Contact forces on a line: energy bounds for AAABC with masses 1 : 6 : 2

Particles on a continuous line, at zero total momentum, have H = Σpᵢ²/2mᵢ − Σgᵢⱼ δ(xᵢ − xⱼ), with ħ = 1, masses m_A = 1, m_B = 6 and m_C = 2, and couplings g_AA = 1, g_AB = 4, g_AC = 1 and g_BC = 0. Like particles are bosons. Bound the bottom E of the spectrum of AAABC, and test its stability.

Bounds given as decimals are rounded outwards (lower ones down, upper ones up), and decimal values of ε down. Percentages come from the printed numbers.

Pairs. If the kinetic energy is shared out as Σaᵢⱼpᵢⱼ², with pᵢⱼ conjugate to xᵢ − xⱼ, each attractive pair contributes at least −g²/4a. With μ the reduced mass, the naive a = 1/(8μ) drops the pairs' overall motion, and Hall and Post's a = (mᵢ + mⱼ)/(2μΣm) does not. Their optimized version also mixes spectators' momenta into each pᵢⱼ (particles are numbered alphabetically). Percentages are gaps to the best upper bound, relative to its size.
The attractive pairs AA, AB and AC get a = (1/4, 7/48, 3/16) and E ≥ 3 × (−1) + 3 × (−192/7) + 3 × (−4/3) = −625/7 (194%), or a = (2/11, 49/132, 9/44) and E ≥ 3 × (−11/8) + 3 × (−528/49) + 3 × (−11/9) ≥ −40.12 (32%). With p₁₂ = (p₁ − p₂)/2, p₁₄ = (p₁ − p₄)/2 − (3/8)(p₂ + p₃) − (23/76)p₅ and p₁₅ = (p₁ − p₅)/2 + (67/400)(p₂ + p₃) + (39/200)p₄, the shares can be a = (0.1562, 0.4723, 0.1914), rounded down, and E ≥ −34.13 (12%).

Orderings. Cut space into the orderings of the particles, and split each contact's g into shares y and y′ for the two orderings that meet there. In one ordering, give the particles numbers u that step up by y from left to right. Completing the squares |∂ᵢΨ + 2mᵢuᵢΨ|², with Σmu shifted to 0, absorbs those shares and leaves the energy ε = −2[Σmu² − (Σmu)²/Σm], so E ≥ min ε. One choice is y = g/2. Another is Barta's, 2mᵢuᵢ = −∂ᵢ ln ψ for ψ = exp(−Σκᵢⱼ|xᵢ − xⱼ|) with κ = μg, and then ε is ψ's local energy. Mirror images are counted together.
Here κ = 1/2 (AA), 24/7 (AB), 2/3 (AC) and 0 (BC).
ordering | ε for y = g/2 | 2mu from ψ | its ε
AAABC | −311/11 | −107/21, −86/21, −65/21, 72/7, 2 | −35.98
AAACB | −59/11 | −107/21, −86/21, −65/21, 2, 72/7 | −35.98
AABAC | −576/11 | −107/21, −86/21, 24/7, 79/21, 2 | −30.43
AABCA | −199/11 | −107/21, −86/21, 24/7, 2/3, 107/21 | −35.44
AACAB | −466/11 | −107/21, −86/21, 2/3, −37/21, 72/7 | −31.85
AACBA | −115/11 | −107/21, −86/21, 2/3, 24/7, 107/21 | −35.44
ABAAC | −565/11 | −107/21, −24/7, 58/21, 79/21, 2 | −25.86
ABACA | −521/11 | −107/21, −24/7, 58/21, 2/3, 107/21 | −30.87
ACAAB | −499/11 | −107/21, −2/3, −58/21, −37/21, 72/7 | −27.28
BAAAC | −542/11 | −72/7, 37/21, 58/21, 79/21, 2 | −22.26
Halving is limited by AABAC, where u = (0, 1/2, 5/2, 9/2, 5) and E ≥ −2[108 − 30²/11] = −576/11 (73%). Barta's choice is limited by AAABC, and gives E ≥ −35.98 (19%).

Best shares. Maximizing min ε, with y + y′ ≥ g at each contact, is a convex problem, whose solution is rounded here. The last column compares its multipliers with the orderings' probabilities in the best one-term trial state, each rounded so that they add up to 1.
ordering | y | ε | probability
AAABC | 0.5, 0.5, 2.137, −0.16 | −30.51 | 0.121 / 0.108
AAACB | 0.5, 0.5, 1.978, 0.16 | −30.53 | 0.032 / 0.029
AABAC | 0.5, 2.077, 1.863, −1.152 | −30.54 | 0.188 / 0.194
AABCA | 0.5, 2.156, −0.078, 2.152 | −30.51 | 0.134 / 0.119
AACAB | 0.5, 1.904, −0.978, 1.882 | −30.53 | 0.041 / 0.038
AACBA | 0.5, 2.054, 0.078, 2.118 | −30.52 | 0.093 / 0.085
ABAAC | 2.024, 1.923, 0.5, −1.008 | −30.52 | 0.156 / 0.183
ABACA | 2.084, 1.844, −1.054, 2.008 | −30.53 | 0.122 / 0.112
ACAAB | 1.915, −0.904, 0.5, 1.916 | −30.51 | 0.051 / 0.050
BAAAC | 1.976, 0.5, 0.5, −0.915 | −30.52 | 0.062 / 0.082
So E ≥ −30.54, and with six decimals in y, E ≥ −30.52 (0.56%, 0.1 s).

Upper bounds. The state exp(−Σ c × gap between neighbours) is continuous if each rate c depends only on the two groups that the gap separates, and an ordering then has weight Π1/c, as does its mirror image.
Barta's ψ has c = 107/21 (A|AABC), 72/7 (B|AAAC), 2 (C|AAAB), 193/21 (AA|ABC), 179/21 (AB|AAC), 121/21 (AC|AAB) and 86/7 (BC|AAA), and the weighted mean of its unrounded ε gives E ≤ −29.73. Rates (4.9, 11, 3, 8.9, 9.4, 6.7, 12) give −30.23, and a sum of six such terms gives −30.35 (11 s).

Result. The same method bounds the fragments, whose energies are the break-up thresholds. For the whole cluster, −30.52 ≤ E ≤ −30.35. The thresholds obey E(AAAB) ≥ −26.77, E(AABC) ≥ −17.71, E(AAB) + E(AC) ≥ −16.03 and E(AAC) + E(AB) ≥ −8.08, and the rest are no lower than the last, so AAABC is stable by at least 3.5.